The second Fᵉ level of four bosons on a centre of charge 18, by projecting the repulsion

Four identical spinless bosons of unit mass and charge −1 move around a fixed charge Z = 18. In the continuum and in atomic units, H = Σᵢ(pᵢ²/2 − 18/rᵢ) + Σᵢ<ⱼ 1/rᵢⱼ. The sector Fᵉ has L = 3 and even parity, with multiplets at E₁ ≤ E₂ ≤ …. Enclose E₂.

Bounds and ranges are rounded outwards (lower ends down, upper ends up), with the blocks' levels rounded down. The shares kept and each step's gap come from the printed numbers.

Without repulsion the orbitals lie at −162/n², and Fᵉ begins with 1s²2p4f at −374.625; 1s²2p5f at −370.98; 1s²2p6f at −369. So E₂ ≥ −370.98. As Z → ∞ the second level becomes 1s²2p5f. The hydrogenic Slater integrals of 1s²2p5f, in units of Z, are F⁰ = 5/8 for 1s²; F⁰ = 59/243, G¹ = 112/2187 for 1s2p; F⁰ = 0.04000, G³ = 1.160×10⁻⁵ for 1s5f; F⁰ = 0.03985, F² = 0.004775, G² = 0.001879, G⁴ = 0.001238 for 2p5f.

For a projector P on pair functions, Cauchy–Schwarz gives 1/r₁₂ ≥ P(P r₁₂ P)⁻¹P (Bazley). With a single function this replaces ⟨1/r₁₂⟩ by 1/⟨r₁₂⟩. At Z = 18 the six pairs of 1s²2p5f Fᵉ are:
pair | number | ⟨1/r₁₂⟩ | ⟨r₁₂⟩ | share kept
1s² S | 1 | F⁰ = 11.25 | 0.1215 | 73%
1s2p P° | 2 | F⁰ + G¹/3 = 4.678 | 0.2838 | 75%
1s5f F° | 2 | F⁰ + G³/7 = 0.7200 | 1.752 | 79%
2p5f Fᵉ | 1 | F⁰ − F²/5 − 3G²/35 + G⁴/21 = 0.6983 | 1.776 | 81%
Summed over pairs, that keeps 17.0 of a repulsion of 22.7.

Let P cover all pairs from 1s, 2p, 4f–5f, so that a boson outside this set feels no repulsion. Lower all omitted orbitals of each l to the first of them, written for instance ≥6f (Fox). This comparison Hamiltonian splits into blocks. The inner block, with all four in the set, has 62 states, starting at −356.326 and −353.776. The others have infinitely degenerate levels. Here are the lowest few, one for each symmetry of the core, which is named by its largest component:
1s²2p P° + ≥6f: −349.194 − 162/36 ≥ −353.694
1s² S + ≥3d, ≥3d: −315.741 − 162/9 − 162/9 ≥ −351.741
1s²4f F° + ≥3p: −323.814 − 162/9 ≥ −341.814
No such block undercuts −353.776, so E₂ ≥ −353.776.

Next we add hydrogenic shells or compact orbitals r^(l+j) exp(−36r), j = 0, 1, …, whose one-boson levels are also replaced by lower bounds. Compact (1,1) means one s and one p in all. At each step E₂ lies above the lesser of the two block columns, and below full CI in the same orbitals, all verified in interval arithmetic. Gaps are relative to 21.877, the best CI energy's rise above −370.98, and times leave out the integrals and the other moves.
step | added | states | inner block's second level | lowest other block | CI | gap | seconds | other moves tried, and their gaps
1 | 1s, 2p, 4f–5f | 62 | −353.776 | P° + ≥6f at −353.694 | −348.009 | 26% | 0.2 | –
2 | compact (1,1) | 148 | −351.370 | P° + ≥6f at −351.286 | −348.125 | 15% | 0.09 | 3p, 6f: 22%
3 | compact (2,2,1) | 498 | −350.448 | P° + ≥6f at −350.363 | −348.304 | 9.8% | 0.3 | 3p, 6f: 10%
4 | 3p, 6f | 1538 | −350.203 | S + ≥3d, ≥3d at −349.294 | −348.926 | 5.8% | 0.4 | compact (3,3,2,1): 7.0%
5 | compact (3,3,2,1) | 5359 | −349.801 | S + ≥3d, ≥3d at −349.174 | −349.009 | 3.6% | 1.7 | 4p, 7f: 5.2%
6 | compact (5,4,3,2) | 14868 | −349.619 | S + ≥3d, ≥3d at −349.116 | −349.058 | 2.6% | 2.2 | 4p, 7f: 3.2%
7 | compact (7,6,5,4,3) | 112320 | −349.439 | S + ≥3d, ≥3d at −349.052 | −349.103 | 1.5% | 38 | 4p, 7f: 2.2%
Thus −349.439 ≤ E₂ ≤ −349.103, from step 7.

These diagnostics are uncertified, and use unrounded values. The last CI state's repulsion of 20.9 comes mainly from the pair symmetries below. The fourth column is the share that the projection misses in each step's own CI state. The last is how far the second inner level, whichever state that then is, falls if this symmetry's repulsion is dropped.
symmetry | pairs | repulsion | missed at steps 1–7 | fall
S | 1.00 | 10.9 | 27%, 6.6%, 3.3%, 3.3%, 2.4%, 1.9%, 1.3% | 11.0
P° | 2.00 | 8.20 | 25%, 15%, 6.9%, 5.0%, 2.3%, 1.5%, 0.69% | 8.68
F° | 2.00 | 1.20 | 19%, 19%, 19%, 4.5%, 4.4%, 4.3%, 3.4% | 1.28
Fᵉ | 1.00 | 0.583 | 18%, 18%, 18%, 4.4%, 4.4%, 4.3%, 3.8% | 0.611
In all 0.26 is missed, 55% of it in S pairs, against a last gap of 0.336. Traces aside, the CI state (in brackets, the inner block's) has 2.000 (2.000) s, 1.000 (1.000) p and 1.000 (1.000) f bosons, and in unscreened orbitals it includes 75% (84%) 1s²2p5f, 19% (9.6%) 1s²2p6f, 4.3% (3.8%) 1s²2p4f and 1.1% (1.2%) 1s²3p5f.

A core with L = 0 and even parity can't couple with a free boson to Fᵉ. The Fᵉ continuum starts at the lowest P° level of three bosons, which a separate calculation puts in [−344.65, −344.64]. So E₂ is bound by 4.45 to 4.80. Step 7's other eigenvalues put E₁ in [−351.987, −351.673]. With the inner block's next level in place of its second, the lower bound on E₃ first clears −349.103 at step 7, with −349.052, which proves E₃ − E₂ ≥ 0.051.

Beyond first order, Δ = E₂ + (229/200)Z² − 1.26353Z lies in [−1.203, −0.866]. Projection and CI at other charges give:
Z = 6 (1s, 2p–3p, 3d–4d, 4f–9f + 14 compact): E₂ in [−34.648, −34.530], Δ in [−1.010, −0.891]
Z = 10 (1s, 2p–3p, 3d, 4f–8f + 14 compact): E₂ in [−102.996, −102.735], Δ in [−1.132, −0.870]